Building a superpotential for the attractive Hellmann potential, one function at a time

In the continuum in three dimensions, H = −½∇² + V(r) in atomic units, with V(r) = −(1 + 10e^(−0.2r))/r. Bound the lowest level E with ℓ = 3 and with ℓ = 6 by factorizing H. Errors are relative to the binding energy.

Bounds are rounded outwards (lower ones down, upper ones up). Errors come from the printed numbers, unless stated otherwise; those marked "under" are worst cases, rounded up.

For ℓ = 3 and any φ(r), let A = d/dr − 4/r + φ. On reduced radial functions H = ½A†A + L, where L = V + ½(φ′ + 8φ/r − φ²), so E ≥ inf L (Barta), as A†A ≥ 0. If the solution of Au = 0 has a finite norm and energy, it gives the upper bound ⟨L⟩. Maximizing inf L is a convex problem. Of 27 candidate terms, each step adds the one that does best and can be rounded and proved in interval arithmetic, with near ties going to the shorter formula. A few of the others, picked by rank, are compared with it, using unrounded and uncertified optima. The tables give each step's bounds, L at a few radii, and the time to round and prove the lower bound. Errors are measured from the middle of the node count's interval.

1. Alone, 1/(5 + r) leaves an error of 8.8%. Using e^(−0.2r) instead would make it 1.3 times as large, and using 1/√r instead would make it 2.6 times as large. With φ = 17/(5 + r), L = −1/r − 10e^(−0.2r)/r + 68/(r(5 + r)) − 153/(5 + r)² ≥ −2.26, tightest at r ≈ 1.4. Here u = r⁴ (5 + r)⁻¹⁷.
2. Adding r/(25 + r²) removes 98% of the error. That gain would be 99% as large with r e^(−0.04r²), 85% with e^(−0.5r) and under 1% with 1/r. With φ = 14.08/(5 + r) + 8.95r/(25 + r²), L = −1/r − 10e^(−0.2r)/r + 56.32/(r(5 + r)) + 40.275/(25 + r²) − 106.1632/(5 + r)² − 126.016r/((5 + r)(25 + r²)) − 49.00125r²/(25 + r²)² ≥ −2.0815, tightest at r ≈ 1.1 and 2.1. Here u = r⁴ (25 + r²)^(−4.475) (5 + r)^(−14.08).
3. Adding a constant removes 60% of the error. That gain would be 58% as large with r e^(−0.04r²), 12% with 1/(0.5 + r) and under 1% with 1/r. With φ = 5.4/(5 + r) + 2.3r/(25 + r²) + 1.703, L = 5.812/r − 1.4501045 − 10e^(−0.2r)/r + 21.6/(r(5 + r)) − 9.1962/(5 + r) + 10.35/(25 + r²) − 3.9169r/(25 + r²) − 17.28/(5 + r)² − 12.42r/((5 + r)(25 + r²)) − 4.945r²/(25 + r²)² ≥ −2.0792, tightest at r ≈ 1.2 and 2.6.
4. Adding r e^(−0.2r) removes 99% of the error. That gain would be 96% as large with e^(−r). With φ = 4.08/(5 + r) − 0.844r/(25 + r²) + 1.93457 + 0.129049r e^(−0.2r), φ′ = −4.08/(5 + r)² + 0.844(5 + r)(r − 5)/(25 + r²)² + 0.0258098(5 − r)e^(−0.2r) and L ≥ −2.0776798, tightest at r ≈ 1.6.

A validated node count gives −2.07766993 < E < −2.07766992.
step | lower | error | upper | error | L(0.6) | L(1.1) | L(1.6) | L(2.3) | L(4) | time
1 | −2.26 | 8.8% | −2.044 | 1.6% | −1.09 | −2.18 | −2.24 | −2.00 | −1.37 | 7 ms
2 | −2.0815 | 0.18% | −2.077592 | 0.0038% | −2.0438 | −2.0810 | −2.0795 | −2.0810 | −1.970 | 30 ms
3 | −2.0792 | 0.074% | −2.0776667 | 0.00016% | −2.0499 | −2.0786 | −2.0784 | −2.0788 | −2.0670 | 40 ms
4 | −2.0776798 | 0.00048% | −2.077669919 | under 6×10⁻⁷% | −2.0776105 | −2.0776740 | −2.0776798 | −2.0776744 | −2.076927 | 90 ms

Refitting without one term multiplies the final unrounded error by 190000 (1/(5 + r)), 33 (r/(25 + r²)), 390 (a constant) and 160 (r e^(−0.2r)). At step 4 the dual optimum (uncertified), the lowest-energy distribution that these terms can't rule out, puts probabilities 0.15, 0.65 and 0.20 at r ≈ 0.83, 1.6 and 2.7. Its ⟨r⟩ ≈ 1.70 and ⟨V⟩ ≈ −5.57 compare with the true 1.71 and −5.59.

For ℓ = 6, L = V + ½(φ′ + 14φ/r − φ²).

1. Alone, 1/(10 + r) leaves an error of 27%. Using 1/√r instead would make it 2.6 times as large, and using e^(−0.1r) instead would make it 3.4 times as large. With φ = 17/(10 + r), L = −1/r − 10e^(−0.2r)/r + 119/(r(10 + r)) − 153/(10 + r)² ≥ −0.0317, tightest at r ≈ 24. Here u = r⁷ (10 + r)⁻¹⁷.
2. Adding r e^(−0.2r) removes 74% of the error. That gain would be 84% as large with r/√(400 + r²). With φ = 15.73/(10 + r) + 0.05r e^(−0.2r), L = −1/r − 10e^(−0.2r)/r + 0.375e^(−0.2r) − 0.005r e^(−0.2r) + 110.11/(r(10 + r)) − 0.00125r²e^(−0.4r) − 0.7865r e^(−0.2r)/(10 + r) − 131.58145/(10 + r)² ≥ −0.0267, tightest at r ≈ 21. Here u = r⁷ (10 + r)^(−15.73) exp(1.25e^(−0.2r) + 0.25r e^(−0.2r)).
3. Adding r/(25 + r²) removes 97% of the error. That gain would be 98% as large with e^(−0.5r). With φ = 15.82/(10 + r) + 0.0663r e^(−0.2r) − 0.3774r/(25 + r²), φ′ = −15.82/(10 + r)² + 0.01326(5 − r)e^(−0.2r) + 0.3774(5 + r)(r − 5)/(25 + r²)² and L ≥ −0.025037, tightest at r ≈ 4.4 and 8.9.

A validated node count gives −0.024985073 < E < −0.024985072.
step | lower | error | upper | error | L(3) | L(5.4) | L(7.8) | L(11) | L(20) | time
1 | −0.0317 | 27% | −0.024945 | 0.16% | −0.0167 | −0.0282 | −0.0234 | −0.0234 | −0.0308 | 8 ms
2 | −0.0267 | 6.9% | −0.0249793 | 0.023% | −0.0234 | −0.0245 | −0.0250 | −0.0254 | −0.0266 | 30 ms
3 | −0.025037 | 0.21% | −0.02498496 | 0.00045% | −0.023996 | −0.024985 | −0.025022 | −0.024993 | −0.025029 | 50 ms

At step 3 the dual optimum (uncertified), the lowest-energy distribution that these terms can't rule out, puts probabilities 0.232, 0.672 and 0.096 at r ≈ 4.44, 8.88 and 20.1. Its ⟨r⟩ ≈ 8.93 and ⟨V⟩ ≈ −0.477 compare with the true 8.38 and −0.489.

These factorizations alone put the excitation energy between 2.052632 and 2.052695.